Temple's inequality for the Bose–Hubbard model on a star with four arms

The bonds ⟨ij⟩ are 1–2, 1–3, 1–4, 1–5. N bosons have H = −Σ t(bᵢ†bⱼ + bⱼ†bᵢ) + Σ U nᵢ(nᵢ − 1)/2. Enclose the lowest eigenvalue E₀ for
  (a) N = 3; t = 3; U = 4
  (b) N = 3; t = 2; U = −1
  (c) N = 3; t = 1; U = 8

Bounds on energies and overlaps are rounded outwards (lower ones down, upper ones up). Percentages come from the rounded numbers as printed.

(a) Use the symmetric wavefunction ψ of the N positions, labelled by the sites' occupations. A hop from a site with n bosons then carries a factor n. No off-diagonal element is positive, so by Perron–Frobenius some ground state is nonnegative and has every symmetry. Up to the site permutations (2 3 4 5) and (2 3), the amplitudes (with their weights) are ψ₁ on 30000 (1), ψ₂ on 21000 (12), ψ₃ on 12000 (12), ψ₄ on 11100 (36), ψ₅ on 03000 (4), ψ₆ on 02100 (36), ψ₇ on 01110 (24). The weight w counts the configurations that share an amplitude, times N!/Π nᵢ!. H is symmetric for the squared norm Σ wψ², and ⟨H⟩ = Σ wψ(Hψ)/Σ wψ². On the amplitudes, H acts as
  (Hψ)₁ = 12ψ₁ − 36ψ₂
  (Hψ)₂ = −3ψ₁ + 4ψ₂ − 6ψ₃ − 18ψ₄
  (Hψ)₃ = −6ψ₂ + 4ψ₃ − 3ψ₅ − 9ψ₆
  (Hψ)₄ = −6ψ₂ − 6ψ₆ − 6ψ₇
  (Hψ)₅ = −9ψ₃ + 12ψ₅
  (Hψ)₆ = −3ψ₃ − 6ψ₄ + 4ψ₆
  (Hψ)₇ = −9ψ₄

Delete row and column 4. What is left maps (4, 2, 2, 1, 1, 1) to (−24, −16, −16, −6, −2, 0), so none of its levels is below the smallest entry-by-entry ratio of the second vector to the first (Barta). By interlacing, the second level of these equations is at least β = −8. Then ⟨(H − E₀)(H − β)⟩ ≥ 0 gives E₀ ≥ ⟨H⟩ − σ²/(β − ⟨H⟩), for a state of variance σ² with ⟨H⟩ < β (Temple), while E₀ ≤ ⟨H⟩.

ψ = (4, 3, 1, 2, 0, 1, 1) has Hψ = (−60, −42, −23, −30, −9, −11, −18), and
  ⟨ψ|ψ⟩ = 16 + 108 + 12 + 144 + 36 + 24 = 340
  ⟨ψ|Hψ⟩ = −240 − 1512 − 276 − 2160 − 396 − 432 = −5016
  ⟨Hψ|Hψ⟩ = 3600 + 21168 + 6348 + 32400 + 324 + 4356 + 7776 = 75972
So ⟨H⟩ = −5016/340 = −1254/85 ≤ −14.7529 and σ² = 75972/340 − (5016/340)² ≈ 5.7978. In terms of the three sums, Temple's bound is (β⟨ψ|Hψ⟩ − ⟨Hψ|Hψ⟩)/(β⟨ψ|ψ⟩ − ⟨ψ|Hψ⟩), so E₀ ≥ [−8·(−5016) − 75972]/[−8·340 + 5016] = −8961/574 ≥ −15.6115.

ψ = (13, 10, 5, 7, 2, 3, 4) has Hψ = (−204, −155, −73, −102, −21, −45, −63), and
  ⟨ψ|ψ⟩ = 169 + 1200 + 300 + 1764 + 16 + 324 + 384 = 4157
  ⟨ψ|Hψ⟩ = −2652 − 18600 − 4380 − 25704 − 168 − 4860 − 6048 = −62412
  ⟨Hψ|Hψ⟩ = 41616 + 288300 + 63948 + 374544 + 1764 + 72900 + 95256 = 938328
So ⟨H⟩ = −62412/4157 ≤ −15.0137 and σ² = 938328/4157 − (62412/4157)² ≈ 0.3109. Then E₀ ≥ [−8·(−62412) − 938328]/[−8·4157 + 62412] ≥ −15.0581. This state's squared overlap with the ground state is at least (β − ⟨H⟩)/(β − E₀) (Eckart), and so by the lower bound at least 0.993.

Hence −15.0581 ≤ E₀ ≤ −15.0137, a gap of 0.30% of the trial energy's depth below the best unsymmetrized configuration (at 0). Numerically (uncertified) E₀ ≈ −15.0269, so the lower bound has 70% of the slack.

(b) Now
  (Hψ)₁ = −3ψ₁ − 24ψ₂
  (Hψ)₂ = −2ψ₁ − ψ₂ − 4ψ₃ − 12ψ₄
  (Hψ)₃ = −4ψ₂ − ψ₃ − 2ψ₅ − 6ψ₆
  (Hψ)₄ = −4ψ₂ − 4ψ₆ − 4ψ₇
  (Hψ)₅ = −6ψ₃ − 3ψ₅
  (Hψ)₆ = −2ψ₃ − 4ψ₄ − ψ₆
  (Hψ)₇ = −6ψ₄

Delete row and column 2. What is left maps (1, 3, 2, 4, 2, 2) to (−3, −23, −16, −30, −16, −12), so β = −8.

ψ = (4, 2, 1, 1, 0, 0, 0) has Hψ = (−60, −26, −9, −8, −6, −6, −6), and
  ⟨ψ|ψ⟩ = 16 + 48 + 12 + 36 = 112
  ⟨ψ|Hψ⟩ = −240 − 624 − 108 − 288 = −1260
  ⟨Hψ|Hψ⟩ = 3600 + 8112 + 972 + 2304 + 144 + 1296 + 864 = 17292
So ⟨H⟩ = −1260/112 = −45/4 = −11.25 and σ² = 17292/112 − (1260/112)² ≈ 27.8304. Then E₀ ≥ [−8·(−1260) − 17292]/[−8·112 + 1260] = −1803/91 ≥ −19.8132.

ψ = (10, 4, 2, 2, 1, 1, 1) has Hψ = (−126, −56, −26, −24, −15, −13, −12), and
  ⟨ψ|ψ⟩ = 100 + 192 + 48 + 144 + 4 + 36 + 24 = 548
  ⟨ψ|Hψ⟩ = −1260 − 2688 − 624 − 1728 − 60 − 468 − 288 = −7116
  ⟨Hψ|Hψ⟩ = 15876 + 37632 + 8112 + 20736 + 900 + 6084 + 3456 = 92796
So ⟨H⟩ = −7116/548 = −1779/137 ≤ −12.9854 and σ² = 92796/548 − (7116/548)² ≈ 0.7151. Then E₀ ≥ [−8·(−7116) − 92796]/[−8·548 + 7116] = −8967/683 ≥ −13.1289. This state's squared overlap with the ground state is at least 0.972.

Hence −13.1289 ≤ E₀ ≤ −12.9854, a gap of 1.4% of the trial energy's depth below the best unsymmetrized configuration (at −3). Numerically E₀ ≈ −13.0335, so the lower bound has 66% of the slack.

(c) Now
  (Hψ)₁ = 24ψ₁ − 12ψ₂
  (Hψ)₂ = −ψ₁ + 8ψ₂ − 2ψ₃ − 6ψ₄
  (Hψ)₃ = −2ψ₂ + 8ψ₃ − ψ₅ − 3ψ₆
  (Hψ)₄ = −2ψ₂ − 2ψ₆ − 2ψ₇
  (Hψ)₅ = −3ψ₃ + 24ψ₅
  (Hψ)₆ = −ψ₃ − 2ψ₄ + 8ψ₆
  (Hψ)₇ = −3ψ₄

Delete row and column 4. What is left maps (1, 1, 1, 1, 1, 1) to (12, 5, 2, 21, 7, 0), so β = 0.

ψ = (1, 2, 1, 4, 0, 1, 4) has Hψ = (0, −11, 1, −14, −3, −1, −12), and
  ⟨ψ|ψ⟩ = 1 + 48 + 12 + 576 + 36 + 384 = 1057
  ⟨ψ|Hψ⟩ = −264 + 12 − 2016 − 36 − 1152 = −3456
  ⟨Hψ|Hψ⟩ = 1452 + 12 + 7056 + 36 + 36 + 3456 = 12048
So ⟨H⟩ = −3456/1057 ≤ −3.2696 and σ² = 12048/1057 − (3456/1057)² ≈ 0.7078. Then E₀ ≥ [−12048]/[3456] = −251/72 ≥ −3.4862.

ψ = (4, 9, 2, 16, 0, 3, 14) has Hψ = (−12, −32, −11, −52, −6, −10, −48), and
  ⟨ψ|ψ⟩ = 16 + 972 + 48 + 9216 + 324 + 4704 = 15280
  ⟨ψ|Hψ⟩ = −48 − 3456 − 264 − 29952 − 1080 − 16128 = −50928
  ⟨Hψ|Hψ⟩ = 144 + 12288 + 1452 + 97344 + 144 + 3600 + 55296 = 170268
So ⟨H⟩ = −50928/15280 = −3183/955 ≤ −3.3329 and σ² = 170268/15280 − (50928/15280)² ≈ 0.0344. Then E₀ ≥ [−170268]/[50928] ≥ −3.3434. This state's squared overlap with the ground state is at least 0.996.

Hence −3.3434 ≤ E₀ ≤ −3.3329, a gap of 0.32% of the trial energy's depth below the best unsymmetrized configuration (at 0). Numerically E₀ ≈ −3.3362, so the lower bound has 69% of the slack.